Two bosons and an impurity in a one-dimensional trap

Two identical bosons A of mass 1 and an atom B of mass 4 move on a continuous line, each in a harmonic trap with ħ = ω = 1. Pairs repel by gδ(x − x′), with g(AA) = 5 and g(AB) = 5. E is the lowest level of odd parity of the internal motion, without the centre of mass's ½.

Bounds are rounded outwards (lower ones down, upper ones up). Gaps come from the printed numbers.

In mass-scaled coordinates this is a plane oscillator, where a pair of reduced mass μ makes a δ line of strength γ = g√μ: 5√(1/2) = 3.5355 for AA and 5√(4/5) = 4.4721 for AB. Each ordering fills a wedge of angle φ, with cos²φ = (1/2) × (4/5)/1² = 2/5 (50.768°) for AAB and cos²φ = (4/5) × (4/5)/4² = 1/25 (78.463°) for ABA. Free levels are 2, 4, 4, 6, 6, 6, 8, 8, …, and hard cores on all three pairs give 1 + 180°/50.768° in AAB, so 2 ≤ E ≤ 4.546.

In the free state with (1, 0) quanta along and across AA, √π V = 3.5355 + 2 × 4.4721 × 2/5 ≈ 7.113, so first order estimates 2 + 7.113/√π = 6.013, beyond even the hard-core value.

Weinstein weakens each line by letting it act on only n Hermite modes. With G their free resolvent, each negative eigenvalue of 1/γ + G(ε) is a level lifted above ε. Take ε = 3.44 and the mode x exp(−x²/2), which leaves 1.94 for the motion across. On one line G = Γ(−0.72)/2Γ(−0.22) = 0.4139. Between lines whose directions differ by θ, √π G = Σⱼ C(2j, j) 4⁻ʲ cos²ʲ⁻¹θ (cos²θ − 2j sin²θ)/(2j + 2 − ε):
AA and AB, θ = 50.768°: √(2/5) × [−1/1.44 − (2/5)/0.56 − (3/10)/2.56 − (4/25)/4.56 − (77/1000)/6.56 + …], so the whole series gives G = −0.5635
AB and the other AB, θ = 180° − 78.463°: −√(1/25) × [−1/1.44 − (47/50)/0.56 − (57/1000)/2.56 − 0.00286/4.56 − 0.000134/6.56 + …], so G = 0.2704.
On AA and the normalized sum of the AB modes (whose coupling to AA gains √2), 1/γ + G = [[0.2828 + 0.4139, −0.7969], [−0.7969, 0.2236 + 0.4139 + 0.2704]], with eigenvalues −0.0016 and 1.61. Of one free level under 3.44, none can stay, so E ≥ 3.44. At 3.49, [[0.762, −0.822], [−0.822, 0.989]] lifts zero of one, too few.

Rayleigh–Ritz with polynomials in each wedge's polar coordinates gives upper bounds. Gaps are relative to the shift from 2, about 1.73.
n | trial functions | lower | upper | gap | time
1 | 4 | 3.44 | 4.51 | 62% | 70 ms
2 | 12 | 3.719 | 3.768 | 2.8% | 70 ms
4 | 40 | 3.73058 | 3.73140 | 0.047% | 90 ms
8 | 84 | 3.731305 | 3.731394 | 0.0051% | 0.12 s
16 | 180 | 3.731381 | 3.731394 | 0.00075% | 0.23 s
32 | 288 | 3.7313918 | 3.7313937 | 0.00011% | 0.56 s
So 3.7313918 ≤ E ≤ 3.7313937. Eight modes give 2.590 without AA (whose trial ⟨V⟩ is 0.406) and 2.726 without AB (whose trial ⟨V⟩ is 0.230).

The same methods enclose the other low levels of this symmetry.
level | free | bounds (lower at n = 8) | all cores hard
second | 4 | [5.256969, 5.256973] | 1 + 360°/78.463° ≈ 5.588 in ABA
third | 4 | [5.62681, 5.62723] | 3 + 180°/50.768° ≈ 6.546 in AAB
fourth | 6 | [7.061269, 7.061274] | 3 + 360°/78.463° ≈ 7.588 in ABA
fifth | 6 | [7.252064, 7.252078] | 1 + 360°/50.768° ≈ 8.091 in AAB
sixth | 6 | [7.5422, 7.5435] | 5 + 180°/50.768° ≈ 8.546 in AAB

Scaling all couplings:
g(AA), g(AB) | lower at n = 16 | upper
0.5, 0.5 | 2.3617640 | 2.3617646
2.5, 2.5 | 3.2463471 | 3.2463568
10, 10 | 4.0966284 | 4.0966364
50, 50 | 4.4515695 | 4.4515717